Bounds on the lowest ²Σ⁺ level of three electrons on charges 5/2 and 1/2 at R = 3 bohr

Three electrons move in the continuum around fixed point charges: X(1) and X(2) are a distance R apart, where R = 3. In atomic units Ĥ = h₁ + h₂ + h₃ + 1/r₁₂ + 1/r₁₃ + 1/r₂₃, with h = −∇²/2 − (5/2)/r_X(1) − (1/2)/r_X(2). Energies omit the Coulomb energy among the centres, (5/4)/3 ≈ 0.417. The point group is C∞v, of whose rotations about the z axis only multiples of 45° are used to sort the states. In the sector ²Σ⁺ (totally symmetric), the levels are E₀ ≤ E₁ ≤ …, with each multiplet counted once. Enclose E₀.

Bounds are rounded outwards (lower ones down, upper ones up). Percentage gaps come from the printed numbers.

The states of h below −0.23 are counted by the eigenvalues above 1 of its Birman–Schwinger kernel. Expanding that in 1300 Sturmians, with a bound on the rest, shows that eigenvalue number 31 is at most 0.921, so there are only 30: 10×σ + 6×π + 3×δ + φ. Gaussian orbitals |i⟩ approximate those, and 6×σ + 3×π + δ more allow for correlation. Bounds on their residuals prove h ≥ Σ eᵢ|i⟩⟨i| − 0.23(1 − P), where P projects on all 44. These are the main ones used below, with their radius about the centre of charge, their mean inverse distance from each kind of centre (which shows where they sit) and their e:

orbital | √⟨r²⟩ | ⟨1/r_X(1)⟩ | ⟨1/r_X(2)⟩ | e
1σ | 0.851 | 2.50 | 0.33 | −3.2921
2σ | 2.14 | 0.59 | 0.59 | −1.0431
1π | 2.17 | 0.63 | 0.31 | −0.9338
3σ | 2.65 | 0.64 | 0.24 | −0.8980
4σ | 3.5 | 0.39 | 0.59 | −0.5882
5σ | 4.7 | 0.29 | 0.28 | −0.4734
1δ | 4.1 | 0.30 | 0.24 | −0.4598
1φ | 6.6 | 0.18 | 0.16 | −0.2714

Without repulsion a configuration has its bare energy, the sum of its e. Bazley's projection restores part of the repulsion: by Cauchy–Schwarz, 1/r₁₂ is at least the operator that is (Q r₁₂ Q)⁻¹ on a set Q of orbital pairs and 0 elsewhere. One use of it is to split Ĥ into pairs, as half the sum of hᵢ + hⱼ + 2/rᵢⱼ. Each term is then above −3.547 (³Σ⁺) as a triplet and −4.129 (¹Σ⁺) as a singlet. That gives (3/4)(−3.547 − 4.129) ≥ −5.757 for doublets, which have on average 3/2 pairs of each kind. With the three projected repulsions kept together, a state with an electron outside P is only known to lie above the other two electrons' bound plus that electron's −0.23. That is a ceiling on the bounds, at −5.244 − 0.23 = −5.474 for doublets. With all pairs in Q, the sectors with the lowest bounds are:

sector | lowest configuration | bare | configurations | E₀ ≥
²Σ⁺ | (1σ)² 2σ | −3.2921 − 3.2921 − 1.0431 = −7.6273 | 3328 | −5.492
²Π | (1σ)² 1π | −3.2921 − 3.2921 − 0.9338 = −7.5180 | 4741 | ceiling
²Δ | (1σ)² 1δ | −3.2921 − 3.2921 − 0.4598 = −7.0440 | 3508 | ceiling
²Φ | (1σ)² 1φ | −3.2921 − 3.2921 − 0.2714 = −6.8556 | 2349 | ceiling

The next bare energies in ²Σ⁺ are (1σ)² 3σ at −7.4822, (1σ)² 4σ at −7.1724 and (1σ)² 5σ at −7.0576. With Q limited to pairs of the lowest orbitals (14 s in all), the ceiling and the first two levels' bounds are:

orbitals | ²Σ⁺ ceiling | E₀ ≥ | E₁ ≥
2 | −5.662 | −6.330 | −6.020
4 | −5.659 | −6.327 | −6.017
5 | −5.643 | −6.001 | −5.886
8 | −5.639 | −5.883 | −5.832
13 | −5.636 | −5.829 | −5.717
18 | −5.631 | −5.671 | −5.657
30 | −5.628 | −5.654 | ceiling
37 | −5.596 | −5.619 | ceiling
44 | −5.474 | −5.492 | ceiling

In ²Σ⁺, 32, 64, 128 and 256 correlated Gaussians give the upper bounds −5.419, −5.421, −5.421 and −5.421. Temple's inequality cannot start, since E₁ is only known to exceed −5.474, which is not above any of them.

Here are the lower bounds together. In brackets is each one's gap to the best upper bound, relative to the ionization energy (the ion's ground energy, from a separate trial function, less this level's upper bound: −5.176 + 5.421 = 0.245 for ²Σ⁺).

method | ²Σ⁺
bare | −7.6273 (901%)
pairs | −5.757 (137%)
Bazley, 44 orbitals | −5.492 (29%)
E₀ ∈ | [−5.492, −5.421]

With only ²Γ ≥ −5.474 from Bazley's projection, this does not prove ²Σ⁺ to be the lowest doublet. The last trial functions have these means, which are not bounds (Σ runs over the electrons or their pairs, and equivalent centres are averaged):

state | kinetic energy | r₁₂ | Σ1/rᵢⱼ | Σ1/r_X(1) | Σ1/r_X(2)
²Σ⁺ | 5.072 | 2.99 | 1.849 | 4.686 | 1.259